Density-matrix bounds for isothiazole (C₃H₃NS) as the C2–H2 bond stretches, (6e, 6o)

The model geometry is planar Cs, with these bond lengths in Å: C1–C2 1.41; C1–C3 1.36; C2–N 1.31; N–S 1.63; C3–S 1.71; C1–H1 1.07; C2–H2 1.08; C3–H3 1.07. Angles: C3–C1–C2 110°, N–C2–C1 116°, H1–C1–C2 125°, H2–C2–C1 125°, H3–C3–C1 129°. From there C2–H2 is set to r = 0.9, 1.08, 1.3, 1.6, 1.8, 2.2 and 2.7 Å, the pieces moving rigidly. At each point H is the Coulomb Hamiltonian of 6 electrons in the 6 natural orbitals of a ¹A′ CASSCF/6-31G solution, with 19 inner orbitals (17 a′, 2 a″) kept full. This finite model is defined by its integrals in double precision, and its lower bounds say nothing about the continuum.

Orbitals at 1.08 Å (Cs labels; main atomic weights):
1 (a′): σ(C2–H2); H2 1s 42%, C2 2p 39%
2 (a″): π(C–C); C1 2p 42%, C2 2p 32%
3 (a″): π(C2–N, C1–C3); N 2p 44%, C3 2p 29%
4 (a″): π*(C–N, N–S, C–S, C–C); N 2p 33%, C3 2p 28%, C2 2p 21%
5 (a″): π*(C–C, C–N); C1 2p 42%, C2 2p 30%
6 (a′): σ*(C2–H2); H2 1s 55%, C2 2p 23%

E(r) is H's lowest singlet eigenvalue, in millihartree (mEh) from −567.136 hartree. The correlation energy will mean its depth below the restricted Hartree–Fock solution of H that is reached from Φ, the closed-shell determinant of these orbitals with most weight in that state. How do the lower bounds hold up along this path, and do MP2 or coupled cluster fall below them?

Energy bounds are rounded outwards (lower ones down, upper ones up), and MP2, CCSD and CCSD(T) energies towards E. The bounds' gaps, and the percentages that follow, come from the printed numbers.

⟨H⟩ is linear in the one- and two-electron density matrices (the moments), so its minimum under conditions that every state obeys is a lower bound, here certified in interval arithmetic. The minimizing moments are called the optimum. With annihilators a, occupations n = a†a and their total N, ⟨B†B⟩ ≥ 0 for any linear combination B of monomials aa (D), a†a† (Q) or a†a (G). For aaa (T1) or a†aa (T2), the three-electron terms cancel in ⟨B†B + BB†⟩ ≥ 0. The moments are spin-invariant, and obey the sum rules ⟨X(N − 6)⟩ = ⟨XS_z⟩ = 0 for X = 1 or a†a.

Full CI gives the trial state Ψ (¹A′), which is numerically exact, so the gaps below are the lower bounds' own slack.
r | natural occupations | weight of Φ | correlation energy | E ≤
0.9 Å | 1.99 1.94 1.89 0.11 0.06 0.01 | 0.91 | 72.0 | −43.290
1.08 Å | 1.98 1.94 1.89 0.11 0.06 0.02 | 0.91 | 77.1 | −77.536
1.3 Å | 1.96 1.94 1.89 0.11 0.06 0.04 | 0.90 | 84.6 | −58.483
1.6 Å | 1.93 1.92 1.89 0.12 0.08 0.06 | 0.87 | 98.1 | −8.585
1.8 Å | 1.93 1.88 1.86 0.14 0.12 0.07 | 0.85 | 110 | 22.178
2.2 Å | 1.93 1.88 1.68 0.32 0.12 0.07 | 0.76 | 142 | 65.389
2.7 Å | 1.93 1.88 1.40 0.60 0.12 0.07 | 0.63 | 193 | 88.761

Lower bounds, with each gap as a share of the correlation energy:
r | DQ | DQG | DQG+T1 | DQG+T1+T2
0.9 Å | −112.5 (96%) | −48.95 (7.9%) | −43.846 (0.77%) | −43.317 (0.038%)
1.08 Å | −161.8 (109%) | −83.74 (8.0%) | −78.254 (0.93%) | −77.586 (0.065%)
1.3 Å | −167.2 (129%) | −65.32 (8.1%) | −59.484 (1.2%) | −58.579 (0.11%)
1.6 Å | −152.1 (146%) | −16.15 (7.7%) | −10.125 (1.6%) | −8.769 (0.19%)
1.8 Å | −140.8 (148%) | 14.25 (7.2%) | 20.276 (1.7%) | 21.939 (0.22%)
2.2 Å | −124.7 (134%) | 57.01 (5.9%) | 63.18 (1.6%) | 65.125 (0.19%)
2.7 Å | −161 (129%) | 80.55 (4.3%) | 86.75 (1.0%) | 88.536 (0.12%)
mean seconds | 0.05 | 0.09 | 0.2 | 0.6

Next is the DQG optimum, uncertified. An eigenvalue is the least value of a condition's mean square over B with coefficients of norm 1 (– if above −10⁻⁵).
r | DQG gap | largest difference from Ψ's occupations | T1 eigenvalue | T2 eigenvalue | gap closed by T1
0.9 Å | 5.66 | 0.0063 | −0.0078 | −0.013 | 90%
1.08 Å | 6.204 | 0.0067 | −0.0078 | −0.013 | 88%
1.3 Å | 6.837 | 0.0073 | −0.0080 | −0.014 | 85%
1.6 Å | 7.565 | 0.0086 | −0.0089 | −0.016 | 80%
1.8 Å | 7.928 | 0.0095 | −0.012 | −0.019 | 76%
2.2 Å | 8.379 | 0.011 | −0.015 | −0.023 | 74%
2.7 Å | 8.211 | 0.011 | −0.019 | −0.028 | 76%

At 1.08 Å, Ψ has the leading weights |222000⟩ 0.905, |220200⟩ 0.034, |211110⟩ 0.030 (digits are occupations of that point's natural orbitals, in order). The DQG optimum violates T2, for example on orbitals 2 [π(C–C)], 3 [π(C2–N, C1–C3)] and 5 [π*(C–C, C–N)]. Take B₁ = a†₂↓a₃↑a₂↑ and B₂ = a†₅↓a₅↑a₃↑ (braces are anticommutators).
rounded mean of | Ψ | DQG
{B₁†, B₁} = n₂↑(1−n₂↓)n₃↑ + (1−n₂↑)n₂↓(1−n₃↑) = n₂↓ − n₂↑n₂↓ + n₂↑n₃↑ − n₂↓n₃↑ | 0.004 | 0.002
{B₂†, B₂} = n₃↑n₅↑(1−n₅↓) + (1−n₃↑)(1−n₅↑)n₅↓ | 0.008 | 0.001
{B₁†, B₂} = −[n₃↑ + (1−n₃↑)]a†₂↑a†₅↓a₅↑a₂↓ = −a†₂↑a†₅↓a₅↑a₂↓ | −0.005 | −0.006
In the last column the cross term's size exceeds the Cauchy–Schwarz limit √(0.002×0.001) = 0.001. For B = B₁ + B₂, ⟨B†B + BB†⟩ = 0.002 + 0.001 − 2×0.006 = −0.009, against 0.002 in Ψ. Alone, this 2×2 block gives E ≥ −83.33, closing 6.6% of the gap.

That optimum also violates T1, for example on orbitals 2 [π(C–C)], 3 [π(C2–N, C1–C3)] and 4 [π*(C–N, N–S, C–S, C–C)]. Take B₁ = a₄↓a₃↑a₂↑ and B₂ = a₄↑a₃↓a₂↑.
rounded mean of | Ψ | DQG
{B₁†, B₁} = n₂↑n₃↑n₄↓ + (1−n₂↑)(1−n₃↑)(1−n₄↓) = 1 − n₂↑ − n₃↑ − n₄↓ + n₂↑n₃↑ + n₂↑n₄↓ + n₃↑n₄↓ | 0.004 | 0.002
{B₂†, B₂} = n₂↑n₃↓n₄↑ + (1−n₂↑)(1−n₃↓)(1−n₄↑) | 0.008 | 0.001
{B₁†, B₂} = [n₂↑ + (1−n₂↑)]a†₃↑a†₄↓a₄↑a₃↓ = a†₃↑a†₄↓a₄↑a₃↓ | 0.005 | 0.006
In the last column the cross term's size exceeds the Cauchy–Schwarz limit √(0.002×0.001) = 0.001. For B = B₁ − B₂, ⟨B†B + BB†⟩ = 0.002 + 0.001 − 2×0.006 = −0.009, against 0.002 in Ψ. Alone, this 2×2 block gives E ≥ −83.39, closing 5.6% of the gap.

At 2.2 Å, where the DQG gap is largest in mEh, Ψ has the leading weights |222000⟩ 0.763, |220200⟩ 0.141, |202020⟩ 0.031. The DQG optimum violates T1, for example on orbitals 1 [π(C–C)], 2 [π(C2–N)] and 5 [π*(C–N, N–S, C–S)]. Take B₁ = a₅↓a₂↑a₁↑ and B₂ = a₅↑a₂↓a₁↑.
rounded mean of | Ψ | DQG
{B₁†, B₁} = n₁↑n₂↑n₅↓ + (1−n₁↑)(1−n₂↑)(1−n₅↓) = 1 − n₁↑ − n₂↑ − n₅↓ + n₁↑n₂↑ + n₁↑n₅↓ + n₂↑n₅↓ | 0.0045 | 0.0025
{B₂†, B₂} = n₁↑n₂↓n₅↑ + (1−n₁↑)(1−n₂↓)(1−n₅↑) | 0.0083 | 0.0009
{B₁†, B₂} = [n₁↑ + (1−n₁↑)]a†₂↑a†₅↓a₅↑a₂↓ = a†₂↑a†₅↓a₅↑a₂↓ | 0.0051 | 0.0057
In the last column the cross term's size exceeds the Cauchy–Schwarz limit √(0.0025×0.0009) = 0.0015. For B = B₁ − B₂, ⟨B†B + BB†⟩ = 0.0025 + 0.0009 − 2×0.0057 = −0.0080, against 0.0026 in Ψ. Alone, this 2×2 block gives E ≥ 57.23, closing 2.6% of the gap.

That optimum also violates T2, for example on orbitals 1 [π(C–C)], 5 [π*(C–N, N–S, C–S)] and 6 [π*(C–C)]. Take B₁ = a†₆↓a₆↑a₅↑ and B₂ = a†₁↓a₅↑a₁↑.
rounded mean of | Ψ | DQG
{B₁†, B₁} = n₅↑n₆↑(1−n₆↓) + (1−n₅↑)(1−n₆↑)n₆↓ = n₆↓ + n₅↑n₆↑ − n₅↑n₆↓ − n₆↑n₆↓ | 0.0049 | 0.0032
{B₂†, B₂} = n₁↑(1−n₁↓)n₅↑ + (1−n₁↑)n₁↓(1−n₅↑) | 0.0089 | 0.0014
{B₁†, B₂} = −[n₅↑ + (1−n₅↑)]a†₁↓a†₆↑a₆↓a₁↑ = −a†₁↓a†₆↑a₆↓a₁↑ | −0.0046 | −0.0057
In the last column the cross term's size exceeds the Cauchy–Schwarz limit √(0.0032×0.0014) = 0.0021. For B = B₁ + B₂, ⟨B†B + BB†⟩ = 0.0032 + 0.0014 − 2×0.0057 = −0.0068, against 0.0046 in Ψ. Alone, this 2×2 block gives E ≥ 57.17, closing 1.9% of the gap.

At 2.7 Å, Ψ has the leading weights |222000⟩ 0.633, |220200⟩ 0.269, |202020⟩ 0.026. The DQG optimum violates T1, for example on orbitals 1 [π(C–C)], 2 [π(C2–N)] and 5 [π*(C–N, N–S, C–S)]. Take B₁ = a₅↓a₂↑a₁↑ and B₂ = a₅↑a₂↓a₁↑.
rounded mean of | Ψ | DQG
{B₁†, B₁} = n₁↑n₂↑n₅↓ + (1−n₁↑)(1−n₂↑)(1−n₅↓) = 1 − n₁↑ − n₂↑ − n₅↓ + n₁↑n₂↑ + n₁↑n₅↓ + n₂↑n₅↓ | 0.0047 | 0.0027
{B₂†, B₂} = n₁↑n₂↓n₅↑ + (1−n₁↑)(1−n₂↓)(1−n₅↑) | 0.0085 | 0.0004
{B₁†, B₂} = [n₁↑ + (1−n₁↑)]a†₂↑a†₅↓a₅↑a₂↓ = a†₂↑a†₅↓a₅↑a₂↓ | 0.0053 | 0.0055
In the last column the cross term's size exceeds the Cauchy–Schwarz limit √(0.0027×0.0004) = 0.0010. For B = B₁ − B₂, ⟨B†B + BB†⟩ = 0.0027 + 0.0004 − 2×0.0055 = −0.0079, against 0.0026 in Ψ. Alone, this 2×2 block, the better of two tried, gives E ≥ 80.72, closing 2.1% of the gap.

MP2, CCSD (iterated from the CISD amplitudes) and CCSD(T) are floating-point values for the same H, on the restricted Hartree–Fock solution that Φ relaxes to. A value below a lower bound is marked with the first rung that shows it. A ? means that the printed bounds do not decide. Unmarked values lie above E.
r | HOMO–LUMO gap (hartree) | MP2 | CCSD | CCSD(T)
0.9 Å | 0.53 | −12.9 | −43.148 | −43.312 ?
1.08 Å | 0.53 | −45.3 | −77.360 | −77.549 ?
1.3 Å | 0.53 | −22.9 | −58.27 | −58.485 ?
1.6 Å | 0.53 | 33.7 | −8.33 | −8.587 ?
1.8 Å | 0.53 | 70.9 | 22.42 | 22.151 ?
2.2 Å | 0.43 | 131.6 | 65.488 | 65.190 ?
2.7 Å | 0.30 | 177.5 | 88.41 < DQG+T1+T2 | 88.09 < DQG+T1+T2
CCSD is below this H's exact energy at 2.7 Å, by at least 88.536 − 88.41 = 0.126 mEh (0.065% of the correlation energy). CCSD(T) is below this H's exact energy at 2.7 Å, by at least 88.536 − 88.09 = 0.446 mEh (0.23% of the correlation energy).

One point's lower bound and another's upper bound enclose E(2.7 Å) − E(1.08 Å), which the trial energies put at 166.297.
conditions | at least | at most | width over that
DQG | 80.55 − (−77.536) = 158.086 | 88.761 − (−83.74) = 172.501 | 8.7%
DQG+T1 | 86.75 − (−77.536) = 164.286 | 88.761 − (−78.254) = 167.015 | 1.6%
DQG+T1+T2 | 88.536 − (−77.536) = 166.072 | 88.761 − (−77.586) = 166.347 | 0.17%
DQG proves that 1.08 Å is the lowest of these points in this orbital space, whereas DQ cannot rule out 0.9 Å, 1.3 Å, 1.6 Å, 1.8 Å, 2.2 Å or 2.7 Å.